Spectral gap of wires joined as a complete graph K₅

The wires are AB, AC, BC, BD of length 1; AD, AE, BE, CD, CE, DE of length 2. The Hamiltonian is −d²/dx², with ψ continuous and outgoing slopes that add up to zero at each vertex, so λ₁ = 0. Bound the gap λ₂. How far does it fall when a wire is cut at its midpoint?

Bounds are rounded outwards (lower ones down, upper ones up). Percentages and ratios come from the printed bounds.

The closed walk AEDCEBDACBA uses every wire once, so the graph can be cut open into a ring of length 16: λ₂ ≥ π²/64 ≥ 0.154.

From above, take ψ linear on each wire, with A = −3, B = −3, C = −3, D = −6, E = 11.

wire | ℓ | ∫ψ′² | ∫ψ | ∫ψ²
AB | 1 | 0 | −3 | 9
AC | 1 | 0 | −3 | 9
AD | 2 | 9/2 | −9 | 42
AE | 2 | 98 | 8 | 194/3
BC | 1 | 0 | −3 | 9
BD | 1 | 9 | −9/2 | 21
BE | 2 | 98 | 8 | 194/3
CD | 2 | 9/2 | −9 | 42
CE | 2 | 98 | 8 | 194/3
DE | 2 | 289/2 | 5 | 182/3
all | 16 | 913/2 | −5/2 | 1160/3

With its mean removed, λ₂ ≤ (913/2)/(1160/3 − (−5/2)²/16) = 87648/74165 ≤ 1.182.

On all such functions, ∫ψ′² − 1.17∫ψ² has the diagonal (0.66, 1.55, 0.66, −0.23, −1.12) and the off-diagonals −1.195 for ℓ = 1 and −0.89 for ℓ = 2. Of its pivots 0.660, −0.614, 16.9, 1.61, 0.035, one is negative, so these functions' gap exceeds 1.17. The rest of a general ψ vanishes at the vertices, adds its energy without a cross term, and costs at least π²/4. By Cauchy–Schwarz, 1/λ₂ ≤ 1/1.17 + 4/π², so λ₂ ≥ 0.7936. Dividing the wires into equal elements, the same two arguments give:

length | nodes | lower | upper | width/upper | time
1 | 11 | 0.902 | 0.994 | 9.3% | 2 ms
1/2 | 27 | 0.917 | 0.940 | 2.4% | 3 ms
1/4 | 59 | 0.9202 | 0.9257 | 0.59% | 5 ms
1/8 | 123 | 0.9209 | 0.9224 | 0.16% | 9 ms

On a wire of length ℓ, a solution of energy k² is fixed by its end values, which allows an exact count. The number of levels below k² is Σ⌊kℓ/π⌋ plus the number of negative Gaussian pivots of the vertex matrix with diagonal Σ cot kℓ and off-diagonals −1/sin kℓ.

Here every kℓ is below π, so only the pivots count.

k | pivots, A to E | count
0.9598 | 0.673, −0.476, 23.2, 2.02, 7.0×10⁻⁵ | 1
0.95981 | 0.673, −0.476, 23.2, 2.02, −4.5×10⁻⁵ | 2

The count alone gives 0.921216 ≤ λ₂ ≤ 0.921236, and its lower bound is 6.0 times the first one.

A cut only removes a constraint, so it cannot raise λ₂. The same count is repeated for each wire.

cut | trial ψ at its vertices | new λ₂ ≥ | new λ₂ ≤ | change of midpoint
DE | −6, 11 | 0.50616 | 0.50617 | −45%
AE | −3, 11 | 0.55897 | 0.55898 | −39%
BE | −3, 11 | 0.59209 | 0.59210 | −36%
CE | −3, 11 | 0.55897 | 0.55898 | −39%
AD | −3, −6 | 0.69720 | 0.69721 | −24%
BD | −3, −6 | 0.67261 | 0.67262 | −27%
CD | −3, −6 | 0.69720 | 0.69721 | −24%
AB | −3, −3 | 0.87049 | 0.87050 | −5.5%
AC | −3, −3 | 0.76701 | 0.76702 | −17%
BC | −3, −3 | 0.87049 | 0.87050 | −5.5%

Among these, the largest fall is 45%, for DE.